A wire network of six cells at flux 3/10 per square

· · 1 · · ·
· · 2 · · ·
3 4 2 · · ·
3 5 5 6 6 6

Equal digits mark the unit squares of one cell, and thin wires follow the cells' outlines. With f = 3/10 flux quanta per square, bound the lowest eigenvalue λ of (−i d/ds − a)², where a is the vector potential along a wire and junctions are Kirchhoff. In a superconductor, λ sets the Little–Parks shift of Tc.

Bounds are rounded outwards (lower ones down, upper ones up). Percentages come from the printed bounds.

From the picture's lower left corner, the junctions are at A(2, 3), B(3, 3), C(1, 2), D(2, 2), E(1, 1), F(2, 1), G(3, 1), H(1, 0), I(3, 0). A ring of length P whose flux is δ from an integer costs at least (2πδ/P)². Share out each wire's kinetic energy among rings:

cells enclosed | wires | P | flux | level | share | share×level ≥
1 | AB AB′ | 4 | 3/10 | 9π²/400 | 1/5 | 0.0444
2 | AB AD BG DF FG | 6 | 3/5 | 4π²/225 | 1/5 | 0.0350
3 | CE CH EH | 6 | 3/5 | 4π²/225 | 1/5 | 0.0350
4 | CD CE DF EF | 4 | 3/10 | 9π²/400 | 1/10 | 0.0222
5 | EF EH FG GI HI | 6 | 3/5 | 4π²/225 | 1/10 | 0.0175
6 | GI GI′ | 8 | 9/10 | π²/1600 | 2/5 | 0.0024
5, 6 | EF EH FG GI′ HI | 12 | 3/2 | π²/144 | 3/5 | 0.0411
2, 4, 5 | AB AD BG CD CE EH GI HI | 10 | 3/2 | π²/100 | 1/10 | 0.0098
3, 4, 5 | CD CH DF FG GI HI | 10 | 3/2 | π²/100 | 1/10 | 0.0098
1, 2, 3, 4, 5 | AB′ AD BG CD CH GI HI | 14 | 12/5 | 4π²/1225 | 1/10 | 0.0032

No wire's shares may exceed 1 in all, and each wire collects share×level from every ring through it. The phase θ is for later.

wire | cells beside it | ℓ | θ = 2πf∫x dy | share used | cost per probability
AB | 1, 2 | 1 | 0 | 1/2 | 0.0444 + 0.0350 + 0.0098 = 0.0892
AB′ | 1 | 3 | −3π/5 | 3/10 | 0.0444 + 0.0032 = 0.0476
AD | 2 | 1 | −6π/5 | 2/5 | 0.0350 + 0.0098 + 0.0032 = 0.0480
BG | 2 | 2 | −18π/5 | 2/5 | 0.0350 + 0.0098 + 0.0032 = 0.0480
CD | 4 | 1 | 0 | 2/5 | 0.0222 + 0.0098 + 0.0098 + 0.0032 = 0.0450
CE | 3, 4 | 1 | −3π/5 | 2/5 | 0.0350 + 0.0222 + 0.0098 = 0.0670
CH | 3 | 4 | 0 | 2/5 | 0.0350 + 0.0098 + 0.0032 = 0.0480
DF | 2, 4 | 1 | −6π/5 | 2/5 | 0.0350 + 0.0222 + 0.0098 = 0.0670
EF | 4, 5 | 1 | 0 | 4/5 | 0.0222 + 0.0175 + 0.0411 = 0.0808
EH | 3, 5 | 1 | −3π/5 | 1 | 0.0350 + 0.0175 + 0.0411 + 0.0098 = 0.1034
FG | 2, 5 | 1 | 0 | 1 | 0.0350 + 0.0175 + 0.0411 + 0.0098 = 0.1034
GI | 5, 6 | 1 | −9π/5 | 4/5 | 0.0175 + 0.0024 + 0.0098 + 0.0098 + 0.0032 = 0.0427
GI′ | 6 | 7 | −18π/5 | 1 | 0.0024 + 0.0411 = 0.0435
HI | 5 | 2 | 0 | 1 | 0.0175 + 0.0411 + 0.0098 + 0.0098 + 0.0032 = 0.0814

The cheapest wire bounds the whole, so λ ≥ 0.0427, set by GI. From above, London's trial state has constant modulus. If its phase winds (0, 1, 1, 0, 1, 1) times around the cells, its loop currents 2πj obey Kirchhoff's equations, with lengths as resistances and winding − flux as the source:

4j₁ − j₂ = −3/10
−j₁ + 6j₂ − j₄ − j₅ = 1 − 3/5
6j₃ − j₄ − j₅ = 1 − 3/5
−j₂ − j₃ + 4j₄ − j₅ = −3/10
−j₂ − j₃ − j₄ + 6j₅ − j₆ = 1 − 3/5
−j₅ + 8j₆ = 1 − 9/10

Thus j ≈ (−0.0574, 0.0703, 0.0799, −0.0141, 0.0934, 0.0242), and Σj×(right side) ≈ 0.1213. Times 4π², over the total length 27, this gives λ ≤ 0.1774. The windings (0, 1, 1, 0, 0, 1) give the next-lowest value, 0.1943.

Solving on each wire gives an exact count. The levels below k² number Σ⌊kℓ/π⌋ plus the negative pivots of the Hermitian matrix with diagonal Σ cot kℓ and off-diagonals −Σexp(iθ)/sin kℓ.

Here every kℓ is below π, so only the pivots count.

k | pivots, A to I | count
0.2935 | 7.44, 4.18, 7.04, 6.06, 7.75, 6.56, 5.03, 3.46, 0.0022 | 0
0.2936 | 7.44, 4.18, 7.03, 6.06, 7.75, 6.56, 5.03, 3.46, −0.0015 | 1

The count gives 0.086142 ≤ λ ≤ 0.086201. The rings reach 50% of that upper bound, and London's exceeds it by 106%.

The three methods at this and other fields:

flux f | rings' bound, best shares | λ | London's bound | windings
1/16 | 0.0218 | 0.0366 to 0.0367 | 0.0372 | (0, 0, 0, 0, 0, 0)
1/8 | 0.0552 | 0.118 to 0.119 | 0.149 | (0, 0, 0, 0, 0, 0)
3/16 | 0.0762 | 0.145 to 0.146 | 0.209 | (0, 1, 0, 0, 0, 1)
1/4 | 0.0470 | 0.107 to 0.108 | 0.182 | (0, 1, 1, 0, 0, 1)
3/10 | 0.0446 | 0.086142 to 0.086201 | 0.178 | (0, 1, 1, 0, 1, 1)
3/8 | 0.0192 | 0.0716 to 0.0717 | 0.124 | (0, 1, 1, 0, 1, 1)
1/2 | 0.0847 | 0.131 to 0.132 | 0.235 | (0, 1, 1, 1, 1, 1)